Lower bounds from spin-reflection positivity for a heptagonal prism in the attractive Hubbard model

The 14 sites have one orbital each, and the 21 bonds are 1–2–…–7, 8–9–…–14, 1–7, 1–8, 2–9, 3–10, 4–11, 5–12, 6–13, 7–14 and 8–14. The Hamiltonian is H = −Σ tᵢⱼhᵢⱼ + U Σ nᵢ↑nᵢ↓, where hᵢⱼ = Σσ (c†ᵢσ cⱼσ + h.c.) hops along a bond. The hopping tᵢⱼ is 0.3 on 1–8, 2–9, 3–10, 4–11, 5–12, 6–13 and 7–14, and 1 on the other bonds, with U = −1.

E(N) is the lowest energy of this finite lattice model with N electrons. We certify E(6) and its even neighbours.

Bounds are rounded outwards (lower ones down, upper ones up), unless marked ≈. Differences and percentages come from the printed numbers.

Every multiplet of 6 electrons has a state with three of each spin. Its amplitudes form a 364×364 matrix W, indexed by the up and down occupations a and b. H acts as L(W) = TW + WT + D∘W, where T is the one-body operator for three spinless fermions, ∘ multiplies entries and D(a, b) = −a·b. So D is minus a Gram matrix.

Replacing a Hermitian W by |W| can't raise that term and changes no other, so some lowest state has W₀ ⪰ 0 (Lieb). If W ≻ 0 and L(W) ⪰ eW, then E(6) tr(W₀W) = tr(W₀L(W)) ≥ e tr(W₀W). This matrix form of Barta's bound needs only 364×364 factorizations for 132,496 amplitudes. The one-electron levels are −2.300, −1.700, −1.547 (twice), −0.947 (twice), 0.145 (twice), 0.745 (twice), 1.502 (twice) and 2.102 (twice). W = 1 has L(W) = 2T − 3, so the lowest three give e ≈ 2×(−5.547) − 3 = −14.094. The best determinant found gives −11.77837 and a converged Lanczos vector −11.98505. Errors below are measured from the latter, as shares of the correlation energy between the two, 0.20668.

The matrix exp(−βT) is a number-projected BCS state, and multiplying its entries by exp(−gD), a Gutzwiller factor, keeps it positive. With tr W² = 1 and δ = 10⁻⁷ added to the diagonal, the largest e and the Rayleigh quotient bracket E(6) (a dash is below −100):

β | g = 0 | g = 0.05 | g = 0.1 | g = 0.2 | g = 0.3
0.3 | [−13.0, −8.2] | [−13.1, −8.0] | [−13.1, −7.8] | [−13.2, −7.5] | [−13.2, −7.1]
0.5 | [−12.63, −10.0] | [−12.66, −9.8] | [−12.70, −9.7] | [−12.77, −9.3] | [−12.84, −9.0]
0.7 | [−12.40, −10.9] | [−12.44, −10.8] | [−12.48, −10.7] | [−12.55, −10.4] | [−12.62, −10.1]
1.5 | [–, −11.73] | [−37, −11.75] | [−16.6, −11.76] | [−12.19, −11.71] | [−12.25, −11.59]
3 | [–, −11.86] | [−49, −11.911] | [−26, −11.940] | [−18.1, −11.954] | [−16.5, −11.906]
10 | [–, −11.83] | [−95, −11.87] | [−87, −11.911] | [−59, −11.942] | [−43, −11.918]

The best lower bound here, at β = 1.5 and g = 0.2, errs by 99%, and the best upper bound, at β = 3 and g = 0.2, by 15%. The latter state's own lower bound is worse than that of W = 1. Lanczos vectors grown from W = 1 needn't be positive, so δ is tuned for their lower bounds.

steps | least eigenvalue of W | δ | E(6) ≥ | error | E(6) ≤ | error
4 | −0.03 | 0.1 | −12.89 | 438% | −10.617 | 662%
8 | −0.007 | 0.1 | −12.38 | 191% | −11.847 | 67%
12 | −0.0009 | 0.01 | −12.34 | 172% | −11.972 | 6.3%
16 | −0.001 | 0.01 | −12.25 | 128% | −11.9823 | 1.3%
24 | 4×10⁻⁸ | 10⁻⁴ | −12.004 | 9.2% | −11.98504 | 0.0048%

After 65 Lanczos steps, W's eigenvalues begin 0.662, 0.662, 0.257, 0.097 and 0.097. With δ = 10⁻⁷ it proves −11.98506 ≤ E(6) ≤ −11.98505, in 0.6 s. Other sectors go the same way.

N | size of W | free electrons | E(N) ≥ | E(N) ≤ | E(N) − E(N − 2)
2 | 14 | −4.600 | −4.6994 | −4.6993 | –
4 | 91 | −8.000 | −8.4212 | −8.4211 | [−3.7219, −3.7217]
6 | 364 | −11.094 | −11.9851 | −11.9850 | [−3.5640, −3.5638]
8 | 1001 | −14.188 | −15.5062 | −15.5061 | [−3.5212, −3.5210]

So at N = 6 the next pair costs 0.0426 to 0.0430 more than the last, against 0.000 for free electrons.